# A lower bound from local energies: one Si–C σ bond and one Si–H σ bond of the molecule O=N[SiH2]CO

The molecule CH₅NO₂Si (SMILES O=N[SiH2]CO, with its heavy atoms numbered from the left). Bond lengths in Å: Si–C 1.97; Si–H7 1.45. We keep 4 electrons in 4 atom-centred combinations of RHF/6-31G* orbitals, and freeze the other 44. They are 1 = sp(Si→C), 2 = sp(C→Si), 3 = sp(Si→H7), 4 = s(H7). Only the Coulomb integrals (pp|qq) and the larger exchange integrals (pq|pq) are kept, and the mean field of the others is included in h. Off-diagonal elements of h that are smaller than 20 millihartree are dropped.

H = Σ h_pq E_pq + ½ Σ (pq|rs) (E_pq E_rs − δ_qr E_ps), where E_pq = a†_p↑ a_q↑ + a†_p↓ a_q↓. It is defined by these rounded integrals, in units of 10 millihartree, with h_pq = h_qp and (pq|rs) = (qp|rs) = (rs|pq). Any others are zero.
h11 = −129, h22 = −144, h33 = −129, h44 = −140, h12 = −29, h14 = −5, h23 = −6, h34 = −32
(11|11) = 47, (11|22) = 39, (11|33) = 39, (11|44) = 29, (22|22) = 72, (22|33) = 27, (22|44) = 21, (33|33) = 49, (33|44) = 41, (44|44) = 79
(13|13) = 5

Proved bounds are rounded outwards, and the gaps between them come from the printed numbers. Means, estimates and other approximate numbers below are rounded one at a time, so a list of them can miss its exact total in the last digit, and one that shows as zero may just be small. The bounds and gains that are used to compare choices come from unrounded coefficients, so a proof with rounded ones can differ from them. Choices that are combined are tuned again together, so their gains do not simply add.

The aim is to bound the lowest energy E with two up and two down electrons from below, using only a guess at the sizes of the ground state's amplitudes.

## A trial state

For an upper bound use a Gutzwiller state ψ. Start from the determinant with these molecular orbitals, given as unnormalized combinations of orbitals 1 to 4:
two electrons in each of (3, 4, 0, 0) and (0, 0, 3, 4)
Expand it in occupations of the original orbitals, and multiply each term by g_p for every doubly occupied p, with g = (0.8, 0.85, 1, 0.7).
Let z1 be the number of electrons in orbital 1 minus one, m1 its up electrons minus its down electrons, and so on. Summing exactly over the determinants of ψ gives, after rounding,
⟨z⟩ ≈ (−0.25, 0.25, −0.09, 0.09)
⟨z²⟩ ≈ (0.45, 0.45, 0.42, 0.42)
The off-diagonal elements of h contribute −117.922 to its energy and the rest of H −335.539, both rounded up, so E ≤ −453.46.

## One square for each pair of determinants

Choose any positive number u_I for each determinant I. If H connects I and J by the element t, take the vector v = u_J |I⟩ ± u_I |J⟩, with the sign of t. The nonnegative operator |t| v v†/(u_I u_J) has that same element, and has |t| u_J/u_I and |t| u_I/u_J on its diagonal. Subtracting one of these for every such pair leaves a diagonal operator, with the values
e_I = H_II − Σ_J |H_IJ| u_J/u_I, summed over J ≠ I.
So E is at least the lowest of these local energies, which is Barta's inequality. The off-diagonal elements of H are the h_pq, for an electron that moves between p and q, and the exchange integrals (pq|pq), for two opposite spins that change places or a pair that moves. Measure the local energies from −351, the lowest H_II, and write a determinant by what each orbital holds.

Taking every u = 1 gives Gershgorin's bound.

The lowest local energies are those of these determinants, and of any with the same sum:
|↑↓↑↓⟩: 0 − 2·32 − 2·29 − 2·6 − 2·5 = −144
|02↑↓⟩: 3 − 2·32 − 2·29 − 6 − 5 = −130
|0202⟩: 18 − 2·32 − 2·29 − 2·6 − 2·5 = −126
So E ≥ −351 − 144 = −495. The mean local energy, weighted by u², is about −65.81.
That mean is the energy of u itself when the signs are ignored, so no choice of u can give a bound above it.

## Improving the guess

Raising u for a determinant raises its own local energy and lowers its neighbours'. So u should grow where the local energy is lowest. Take u to be a product of factors g^f, like a Jastrow factor, where each f is a simple function of the occupations. These are the families to try:
- each orbital's charge: z1, z2, z3, z4
- Gutzwiller factors: z1², z2², z3², z4²
- spins across the strong hops: m1 m2, m3 m4
- charges across the strong hops: z1 z2, z3 z4
- both ends of a strong hop charged: z1² z2², z3² z4²
- other pairs of charges: z1 z3, z1 z4, z2 z3, z2 z4
- other coupled spins: m1 m3, m1 m4, m2 m3
A family is promising if it accounts for much of the variation in the local energy. So each round shows the share of its variance, weighted by u², that a least-squares fit gains from the family. But the bound depends only on the lowest local energies, so a family helps only if it tells those determinants from their neighbours. The last column is the lowest local energy with that family added, when all the g are tuned to make it highest (computed, not proved). We take the best by that column, for up to four rounds. After each choice we tune the g with a preference for values near 1, round them, and then adjust them in steps of 0.01 to raise the bound. That preference, as well as the rounding, can leave the bound below the value in the table.

## Round 1

| family | share of the variance | lowest local energy |
| --- | --- | --- |
| each orbital's charge | 7% | −144.0 |
| Gutzwiller factors | 15% | −135.3 |
| spins across the strong hops | 43% | −133.9 |
| charges across the strong hops | 43% | −136.7 |
| both ends of a strong hop charged | 0% | −136.7 |
| other pairs of charges | 71% | −133.3 |
| other coupled spins | 22% | −126.9 |

Take other coupled spins. Tuning, rounding and adjusting the g gives
u = 2.77^(m1 m3) · 1.68^(m1 m4) · 1.54^(m2 m3)

The lowest local energies are those of these determinants, and of any with the same sum, where the ratios are shown rounded:
|↑↓↑↓⟩: 0 − 122·0.9340 − 12·0.5560 − 10·0.6065 ≈ −126.69
|02↑↓⟩: 3 − 70·1.0000 − 29·1.0707 − 29·0.9340 − 5·0.3610 ≈ −126.94
|↑↓↓↑⟩: 5 − 122·1.0707 − 5·0.1494 ≈ −126.37
So E ≥ −351 − 126.95 = −477.95. The mean local energy, weighted by u², is about −75.38.

## Round 2

| family | share of the variance | lowest local energy |
| --- | --- | --- |
| each orbital's charge | 7% | −126.5 |
| Gutzwiller factors | 42% | −122.4 |
| spins across the strong hops | 42% | −122.4 |
| charges across the strong hops | 43% | −122.8 |
| both ends of a strong hop charged | 9% | −122.8 |
| other pairs of charges | 88% | −122.5 |

Take Gutzwiller factors. Tuning, rounding and adjusting the g gives
u = 2.76^(m1 m3) · 1.6^(m1 m4) · 1.61^(m2 m3) · 0.91^(z1²) · 1.1^(z2²) · 0.89^(z3²) · 1.05^(z4²)

The lowest local energies are those of these determinants, and of any with the same sum, where the ratios are shown rounded:
|↑↓↑↓⟩: 0 − 64·0.8722 − 58·0.9343 − 12·0.5711 − 10·0.5539 ≈ −122.40
|↑↑↓↓⟩: 5 − 12·4.3503 − 10·4.2195 − 5·6.6358 ≈ −122.58
|0202⟩: 18 − 64·1.0701 − 58·0.9990 − 12·0.6344 − 10·0.6541 ≈ −122.58
So E ≥ −351 − 122.59 = −473.59. The mean local energy, weighted by u², is about −78.04.

## Round 3

| family | share of the variance | lowest local energy |
| --- | --- | --- |
| each orbital's charge | 8% | −111.7 |
| spins across the strong hops | 0% | −122.4 |
| charges across the strong hops | 55% | −116.6 |
| both ends of a strong hop charged | 1% | −115.8 |
| other pairs of charges | 55% | −115.8 |

Take each orbital's charge. Tuning, rounding and adjusting the g gives
u = 2.73^(m1 m3) · 1.59^(m1 m4) · 1.6^(m2 m3) · 0.82^(z1²) · 1.07^(z2²) · 0.82^(z3²) · 1.05^(z4²) · 0.9^(z1) · 1.12^(z2) · 0.92^(z3) · 1.07^(z4)

The lowest local energies are those of these determinants, and of any with the same sum, where the ratios are shown rounded:
|↑↑↓↓⟩: 5 − 5·6.472 − 6·4.666 − 5·4.443 − 6·3.148 − 5·3.144 ≈ −112.18
|0202⟩: 18 − 64·0.9986 − 58·0.9159 − 12·0.5851 − 10·0.6144 ≈ −112.20
|↑↓20⟩: 35 − 32·1.44957 − 32·1.25877 − 29·1.09188 − 29·0.70505 − 5·0.92847 − 6·0.58189 ≈ −111.91
So E ≥ −351 − 112.2 = −463.2. The mean local energy, weighted by u², is about −84.60.

## Round 4

| family | share of the variance | lowest local energy |
| --- | --- | --- |
| spins across the strong hops | 0% | −111.7 |
| charges across the strong hops | 67% | −106.3 |
| both ends of a strong hop charged | 2% | −106.1 |
| other pairs of charges | 67% | −105.6 |

Take other pairs of charges. Tuning, rounding and adjusting the g gives
u = 3.39^(m1 m3) · 1.82^(m1 m4) · 1.78^(m2 m3) · 0.84^(z1²) · 1.01^(z2²) · 0.82^(z3²) · 1.03^(z4²) · 0.91^(z1) · 1.2^(z2) · 0.91^(z3) · 1.02^(z4) · 2.21^(z1 z3) · 1.97^(z1 z4) · 2.01^(z2 z3) · 1.82^(z2 z4)

The lowest local energies are those of these determinants, and of any with the same sum, where the ratios are shown rounded:
|↑↓↑↓⟩: 0 − 29·1.069 − 32·0.905 − 32·0.720 − 29·0.615 − 6·0.285 − 5·0.264 − 5·0.210 − 6·0.164 ≈ −105.90
|02↑↓⟩: 3 − 32·0.9616 − 29·0.9353 − 29·0.8542 − 32·0.7418 − 6·0.2786 − 5·0.1773 ≈ −105.96
|↑↓↓↑⟩: 5 − 29·1.171 − 32·0.991 − 32·0.788 − 29·0.673 − 5·0.095 ≈ −105.88
So E ≥ −351 − 105.97 = −456.97. The mean local energy, weighted by u², is about −103.26.

## Where the slack is

The bound is about 3.51 below the upper bound. In ψ the squares account for 3.15 of that, and local energies above the lowest for 0.36. A perfect u would make all the local energies equal, and give about −455.29 (computed, not proved), which is the lowest energy if every off-diagonal element of H is made negative. The rest of the way to E is the price of ignoring the signs, which can't all be favourable around every loop of moves.

## Result

So −456.97 ≤ E ≤ −453.46 is proved for this Hamiltonian. The window is 3.51 wide (about 35 millihartree). Diagonalizing in floating point gives E ≈ −453.64, which isn't part of the proof.

# The same method for one Si–C σ bond and one Si–H σ bond of the molecule O=N[SiH2]CO with its Si–H7 bond stretched to 2.05 Å

The molecule CH₅NO₂Si (SMILES O=N[SiH2]CO, with its heavy atoms numbered from the left), with its Si–H7 bond stretched from 1.45 to 2.05 Å. Bond lengths in Å: Si–C 1.97. We keep 4 electrons in 4 atom-centred combinations of RHF/6-31G* orbitals, and freeze the other 44. They are 1 = sp(Si→C), 2 = sp(C→Si), 3 = sp(Si→H7), 4 = s(H7). Only the Coulomb integrals (pp|qq) and the larger exchange integrals (pq|pq) are kept, and the mean field of the others is included in h.

H = Σ h_pq E_pq + ½ Σ (pq|rs) (E_pq E_rs − δ_qr E_ps), where E_pq = a†_p↑ a_q↑ + a†_p↓ a_q↓. It is defined by these rounded integrals, in units of 10 millihartree, with h_pq = h_qp and (pq|rs) = (qp|rs) = (rs|pq). Any others are zero.
h11 = −124, h22 = −140, h33 = −126, h44 = −121, h12 = −29, h13 = −3, h14 = −3, h23 = −4, h34 = −17
(11|11) = 48, (11|22) = 39, (11|33) = 37, (11|44) = 23, (22|22) = 72, (22|33) = 26, (22|44) = 18, (33|33) = 47, (33|44) = 32, (44|44) = 67
(13|13) = 4

The aim is to bound the lowest energy E with two up and two down electrons from below, using only a guess at the sizes of the ground state's amplitudes.

## A trial state

For an upper bound use a Gutzwiller state ψ. Start from the determinant with these molecular orbitals, given as unnormalized combinations of orbitals 1 to 4:
two electrons in each of (13, 20, 1, −1) and (1, 0, 13, 20)
Expand it in occupations of the original orbitals, and multiply each term by g_p for every doubly occupied p, with g = (1, 0.7, 1, 0.5).
Summing exactly over the determinants of ψ gives, after rounding,
⟨z⟩ ≈ (−0.21, 0.20, −0.06, 0.06)
⟨z²⟩ ≈ (0.44, 0.44, 0.34, 0.34)
The off-diagonal elements of h contribute −88.2746 to its energy and the rest of H −324.1058, both rounded up, so E ≤ −412.38.

## One square for each pair of determinants

The off-diagonal elements of H are the h_pq, for an electron that moves between p and q, and the exchange integrals (pq|pq), for two opposite spins that change places or a pair that moves. Measure the local energies from −340, the lowest H_II, and write a determinant by what each orbital holds.

Taking every u = 1 gives Gershgorin's bound.

The lowest local energies are those of these determinants, and of any with the same sum:
|↑↓↑↓⟩: 0 − 2·29 − 2·17 − 2·4 − 2·3 = −106
|↑↓↓↑⟩: 4 − 2·29 − 2·17 − 2·3 − 4 = −98
|02↑↓⟩: 5 − 2·29 − 2·17 − 2·3 − 4 = −97
So E ≥ −340 − 106 = −446. The mean local energy, weighted by u², is about −44.44.

## Improving the guess

Take u to be a product of factors g^f, like a Jastrow factor, where each f is a simple function of the occupations. These are the families to try:
- each orbital's charge: z1, z2, z3, z4
- Gutzwiller factors: z1², z2², z3², z4²
- spins across the strong hops: m1 m2, m3 m4
- charges across the strong hops: z1 z2, z3 z4
- both ends of a strong hop charged: z1² z2², z3² z4²
- other pairs of charges: z1 z3, z1 z4, z2 z3, z2 z4
- other coupled spins: m1 m3, m1 m4, m2 m3
The last column is the lowest local energy with that family added, when all the g are tuned to make it highest (computed, not proved).

## Round 1

| family | share of the variance | lowest local energy |
| --- | --- | --- |
| each orbital's charge | 7% | −106.0 |
| Gutzwiller factors | 23% | −92.8 |
| spins across the strong hops | 40% | −90.8 |
| charges across the strong hops | 37% | −95.0 |
| both ends of a strong hop charged | 1% | −95.0 |
| other pairs of charges | 74% | −98.8 |
| other coupled spins | 17% | −98.0 |

Take spins across the strong hops. Tuning, rounding and adjusting the g gives
u = 0.94^(m1 m2) · 0.77^(m3 m4)

The lowest local energies are those of these determinants, and of any with the same sum, where the ratios are shown rounded:
|↑↓↑↓⟩: 0 − 58·0.9400 − 34·0.7700 − 14·0.7238 ≈ −90.83
|02↑↓⟩: 5 − 58·1.0638 − 44·0.7700 ≈ −90.58
|0202⟩: 29 − 58·1.0638 − 34·1.2987 − 14·1.0000 ≈ −90.86
So E ≥ −340 − 90.86 = −430.86. The mean local energy, weighted by u², is about −51.57.

## Round 2

| family | share of the variance | lowest local energy |
| --- | --- | --- |
| each orbital's charge | 8% | −83.3 |
| Gutzwiller factors | 7% | −87.7 |
| charges across the strong hops | 37% | −85.1 |
| both ends of a strong hop charged | 0% | −85.1 |
| other pairs of charges | 54% | −84.8 |
| other coupled spins | 1% | −86.6 |

Take each orbital's charge. Tuning, rounding and adjusting the g gives
u = 0.83^(m1 m2) · 0.74^(m3 m4) · 0.9^(z1) · 1.11^(z2) · 0.97^(z3) · 1.03^(z4)

The lowest local energies are those of these determinants, and of any with the same sum, where the ratios are shown rounded:
|02↑↓⟩: 5 − 58·0.9769 − 17·0.7858 − 17·0.6969 − 4·0.6467 − 3·0.6866 − 3·0.6466 ≈ −83.45
|0220⟩: 31 − 58·0.9769 − 34·1.4349 − 6·0.9278 − 4·0.8609 ≈ −83.46
|2002⟩: 57 − 58·1.48594 − 34·1.27263 − 6·1.07778 − 4·1.16160 ≈ −83.57
So E ≥ −340 − 83.57 = −423.57. The mean local energy, weighted by u², is about −56.56.

## Round 3

| family | share of the variance | lowest local energy |
| --- | --- | --- |
| Gutzwiller factors | 6% | −81.4 |
| charges across the strong hops | 50% | −79.4 |
| both ends of a strong hop charged | 1% | −80.1 |
| other pairs of charges | 62% | −77.7 |
| other coupled spins | 3% | −79.7 |

Take other pairs of charges. Tuning, rounding and adjusting the g gives
u = 0.83^(m1 m2) · 0.7^(m3 m4) · 0.9^(z1) · 1.15^(z2) · 0.94^(z3) · 1.02^(z4) · 1.14^(z1 z3) · 1.81^(z1 z4) · 1.93^(z2 z3) · 3.03^(z2 z4)

The lowest local energies are those of these determinants, and of any with the same sum, where the ratios are shown rounded:
|0202⟩: 29 − 58·0.9536 − 34·1.3314 − 8·0.4567 − 6·0.4624 ≈ −78.00
|2002⟩: 57 − 58·1.522 − 34·1.302 − 6·0.341 − 4·0.089 ≈ −77.95
|0022⟩: 88 − 8·8.1560 − 4·11.1867 − 6·5.5166 − 6·3.8129 ≈ −77.97
So E ≥ −340 − 78.01 = −418.01. The mean local energy, weighted by u², is about −70.44.

## Round 4

| family | share of the variance | lowest local energy |
| --- | --- | --- |
| Gutzwiller factors | 15% | −76.6 |
| charges across the strong hops | 15% | −76.6 |
| both ends of a strong hop charged | 15% | −75.4 |
| other coupled spins | 15% | −75.2 |

Take other coupled spins. Tuning, rounding and adjusting the g gives
u = 0.84^(m1 m2) · 0.71^(m3 m4) · 0.9^(z1) · 1.16^(z2) · 0.94^(z3) · 1.02^(z4) · 2.31^(z1 z3) · 1.91^(z1 z4) · 1.98^(z2 z3) · 1.6^(z2 z4) · 1.83^(m1 m3) · 1.35^(m1 m4) · 1.32^(m2 m3)

The lowest local energies are those of these determinants, and of any with the same sum, where the ratios are shown rounded:
|↑↑↓↓⟩: 4 − 4·8.93 − 4·2.52 − 3·2.47 − 3·2.46 − 3·2.27 − 4·1.66 − 3·1.91 ≈ −75.77
|2020⟩: 75 − 58·1.5700 − 34·1.5638 − 8·0.5008 − 6·0.4338 ≈ −75.84
|2200⟩: 88 − 4·15.602 − 8·4.493 − 6·5.926 − 6·4.986 ≈ −75.82
So E ≥ −340 − 75.84 = −415.84. The mean local energy, weighted by u², is about −73.36.

## Where the slack is

The bound is about 3.46 below the upper bound. In ψ the squares account for 2.53 of that, and local energies above the lowest for 0.93. A perfect u would make all the local energies equal, and give about −414.05 (computed, not proved), which is the lowest energy if every off-diagonal element of H is made negative. The rest of the way to E is the price of ignoring the signs, which can't all be favourable around every loop of moves.

## Result

So −415.84 ≤ E ≤ −412.38 is proved for this Hamiltonian. The window is 3.46 wide (about 35 millihartree). Diagonalizing in floating point gives E ≈ −412.56, which isn't part of the proof.

# The same method for one Si–C σ bond and one Si–H σ bond of the molecule O=N[SiH2]CO with its Si–H7 bond stretched to 3.00 Å

The molecule CH₅NO₂Si (SMILES O=N[SiH2]CO, with its heavy atoms numbered from the left), with its Si–H7 bond stretched from 1.45 to 3.00 Å. Bond lengths in Å: Si–C 1.97. We keep 4 electrons in 4 atom-centred combinations of RHF/6-31G* orbitals, and freeze the other 44. They are 1 = sp(Si→C), 2 = sp(C→Si), 3 = sp(Si→H7), 4 = s(H7). Only the Coulomb integrals (pp|qq) and the larger exchange integrals (pq|pq) are kept, and the mean field of the others is included in h. Off-diagonal elements of h that are smaller than 20 millihartree are dropped.

H = Σ h_pq E_pq + ½ Σ (pq|rs) (E_pq E_rs − δ_qr E_ps), where E_pq = a†_p↑ a_q↑ + a†_p↓ a_q↓. It is defined by these rounded integrals, in units of 10 millihartree, with h_pq = h_qp and (pq|rs) = (qp|rs) = (rs|pq). Any others are zero.
h11 = −119, h22 = −136, h33 = −114, h44 = −102, h12 = −29, h13 = −3, h14 = −2, h23 = −2, h34 = −7
(11|11) = 48, (11|22) = 39, (11|33) = 35, (11|44) = 18, (22|22) = 72, (22|33) = 25, (22|44) = 15, (33|33) = 42, (33|44) = 23, (44|44) = 59
(13|13) = 4

The aim is to bound the lowest energy E with two up and two down electrons from below, using only a guess at the sizes of the ground state's amplitudes.

## A trial state

For an upper bound use a Gutzwiller state ψ. Start from the determinant with these molecular orbitals, given as unnormalized combinations of orbitals 1 to 4:
two electrons in each of (33, 50, 2, −2) and (1, 0, 19, 50)
Expand it in occupations of the original orbitals, and multiply each term by g_p for every doubly occupied p, with g = (1, 0.7, 1, 0.2).
Summing exactly over the determinants of ψ gives, after rounding,
⟨z⟩ ≈ (−0.19, 0.19, −0.05, 0.06)
⟨z²⟩ ≈ (0.44, 0.44, 0.18, 0.17)
The off-diagonal elements of h contribute −66.836 to its energy and the rest of H −307.236, both rounded up, so E ≤ −374.07.

## One square for each pair of determinants

The off-diagonal elements of H are the h_pq, for an electron that moves between p and q, and the exchange integrals (pq|pq), for two opposite spins that change places or a pair that moves. Measure the local energies from −320, the lowest H_II, and write a determinant by what each orbital holds.

Taking every u = 1 gives Gershgorin's bound.

The lowest local energies are those of these determinants, and of any with the same sum:
|↑↓↑↓⟩: 0 − 2·29 − 2·7 − 4·2 = −80
|↑↓↓↑⟩: 4 − 2·29 − 2·7 − 2·3 − 4 = −78
|02↑↓⟩: 7 − 2·29 − 2·7 − 2·2 − 3 = −72
So E ≥ −320 − 80 = −400. The mean local energy, weighted by u², is about −27.03.

## Improving the guess

Take u to be a product of factors g^f, like a Jastrow factor, where each f is a simple function of the occupations. These are the families to try:
- each orbital's charge: z1, z2, z3, z4
- Gutzwiller factors: z1², z2², z3², z4²
- spins across the strong hops: m1 m2
- charges across the strong hops: z1 z2
- both ends of a strong hop charged: z1² z2²
- other pairs of charges: z1 z3, z1 z4, z2 z3, z3 z4
- other coupled spins: m1 m3, m1 m4, m2 m3, m3 m4
The last column is the lowest local energy with that family added, when all the g are tuned to make it highest (computed, not proved).

## Round 1

| family | share of the variance | lowest local energy |
| --- | --- | --- |
| each orbital's charge | 8% | −80.0 |
| Gutzwiller factors | 32% | −67.0 |
| spins across the strong hops | 27% | −75.9 |
| charges across the strong hops | 25% | −76.4 |
| both ends of a strong hop charged | 1% | −76.4 |
| other pairs of charges | 42% | −70.0 |
| other coupled spins | 32% | −66.6 |

Take other coupled spins. Tuning, rounding and adjusting the g gives
u = 1.32^(m1 m3) · 0.92^(m1 m4) · 1.39^(m2 m3) · 0.5^(m3 m4)

The lowest local energies are those of these determinants, and of any with the same sum, where the ratios are shown rounded:
|↑↑↓↓⟩: 4 − 4·6.541 − 6·3.376 − 4·3.670 − 4·2.429 ≈ −66.82
|↑↓↓↑⟩: 4 − 58·1.0322 − 20·0.5161 − 4·0.1529 ≈ −66.80
|↑↓02⟩: 25 − 60·1.000 − 7·2.064 − 7·1.938 − 3·0.719 − 2·0.758 ≈ −66.69
So E ≥ −320 − 66.82 = −386.82. The mean local energy, weighted by u², is about −42.48.

## Round 2

| family | share of the variance | lowest local energy |
| --- | --- | --- |
| each orbital's charge | 12% | −65.8 |
| Gutzwiller factors | 19% | −63.9 |
| spins across the strong hops | 15% | −64.0 |
| charges across the strong hops | 1% | −64.2 |
| both ends of a strong hop charged | 16% | −64.2 |
| other pairs of charges | 39% | −65.0 |

Take Gutzwiller factors. Tuning, rounding and adjusting the g gives
u = 1.41^(m1 m3) · 1.2^(m1 m4) · 1.14^(m2 m3) · 0.52^(m3 m4) · 0.85^(z1²) · 1.12^(z2²) · 0.83^(z3²) · 1.19^(z4²)

The lowest local energies are those of these determinants, and of any with the same sum, where the ratios are shown rounded:
|↑↑↓↓⟩: 4 − 4·6.92 − 6·2.62 − 4·3.29 − 4·2.87 ≈ −64.04
|02↑↓⟩: 7 − 29·1.0827 − 29·1.0191 − 14·0.5136 − 3·0.4231 − 2·0.5163 − 2·0.3854 ≈ −64.22
|0220⟩: 34 − 58·1.0504 − 14·1.9470 − 6·1.0053 − 4·1.0000 ≈ −64.21
So E ≥ −320 − 64.22 = −384.22. The mean local energy, weighted by u², is about −41.70.

## Round 3

| family | share of the variance | lowest local energy |
| --- | --- | --- |
| each orbital's charge | 11% | −59.4 |
| spins across the strong hops | 0% | −63.9 |
| charges across the strong hops | 38% | −62.0 |
| both ends of a strong hop charged | 2% | −61.4 |
| other pairs of charges | 39% | −62.0 |

Take each orbital's charge. Tuning, rounding and adjusting the g gives
u = 1.42^(m1 m3) · 1.24^(m1 m4) · 1.11^(m2 m3) · 0.57^(m3 m4) · 0.97^(z1²) · 0.88^(z2²) · 0.9^(z3²) · 1.02^(z4²) · 0.94^(z1) · 1.14^(z2) · 0.94^(z3)

The lowest local energies are those of these determinants, and of any with the same sum, where the ratios are shown rounded:
|↑↓↑↓⟩: 0 − 29·1.0034 − 29·0.6822 − 7·0.5396 − 7·0.4768 − 2·0.5239 − 2·0.4629 − 2·0.4280 − 2·0.2910 ≈ −59.41
|02↑↓⟩: 7 − 29·0.9966 − 29·0.9363 − 7·0.5567 − 7·0.4919 − 3·0.4265 − 2·0.4807 − 2·0.3968 ≈ −59.43
|2002⟩: 57 − 58·1.42077 − 14·1.79643 − 6·0.80667 − 4·1.00000 ≈ −59.39
So E ≥ −320 − 59.43 = −379.43. The mean local energy, weighted by u², is about −44.06.

## Round 4

| family | share of the variance | lowest local energy |
| --- | --- | --- |
| spins across the strong hops | 0% | −59.4 |
| charges across the strong hops | 50% | −56.6 |
| both ends of a strong hop charged | 4% | −56.8 |
| other pairs of charges | 51% | −55.8 |

Take other pairs of charges. Tuning, rounding and adjusting the g gives
u = 1.41^(m1 m3) · 1.21^(m1 m4) · 1.13^(m2 m3) · 0.46^(m3 m4) · 1.03^(z1²) · 0.82^(z2²) · 0.74^(z3²) · 0.69^(z4²) · 0.91^(z1) · 1.13^(z2) · 0.94^(z3) · 1.05^(z4) · 1.81^(z1 z3) · 1.33^(z1 z4) · 1.42^(z2 z3) · 0.53^(z3 z4)

The lowest local energies are those of these determinants, and of any with the same sum, where the ratios are shown rounded:
|↑↓↑↓⟩: 0 − 29·1.0170 − 29·0.6596 − 7·0.4800 − 7·0.3847 − 2·0.2434 − 2·0.1894 − 2·0.1828 − 2·0.1310 ≈ −56.17
|↑↑↓↓⟩: 4 − 4·8.835 − 3·1.823 − 3·1.709 − 2·2.287 − 2·1.779 − 2·1.718 − 2·1.231 ≈ −55.97
|↑↓02⟩: 25 − 29·1.005 − 29·0.710 − 7·2.083 − 7·1.959 − 3·0.507 − 2·0.379 − 2·0.346 ≈ −56.00
So E ≥ −320 − 56.17 = −376.17. The mean local energy, weighted by u², is about −54.00.

## Where the slack is

The bound is about 2.10 below the upper bound. In ψ the squares account for 1.60 of that, and local energies above the lowest for 0.50. A perfect u would make all the local energies equal, and give about −375.01 (computed, not proved), which is the lowest energy if every off-diagonal element of H is made negative. The rest of the way to E is the price of ignoring the signs, which can't all be favourable around every loop of moves.

## Result

So −376.17 ≤ E ≤ −374.07 is proved for this Hamiltonian. The window is 2.10 wide (about 21 millihartree). Diagonalizing in floating point gives E ≈ −374.25, which isn't part of the proof.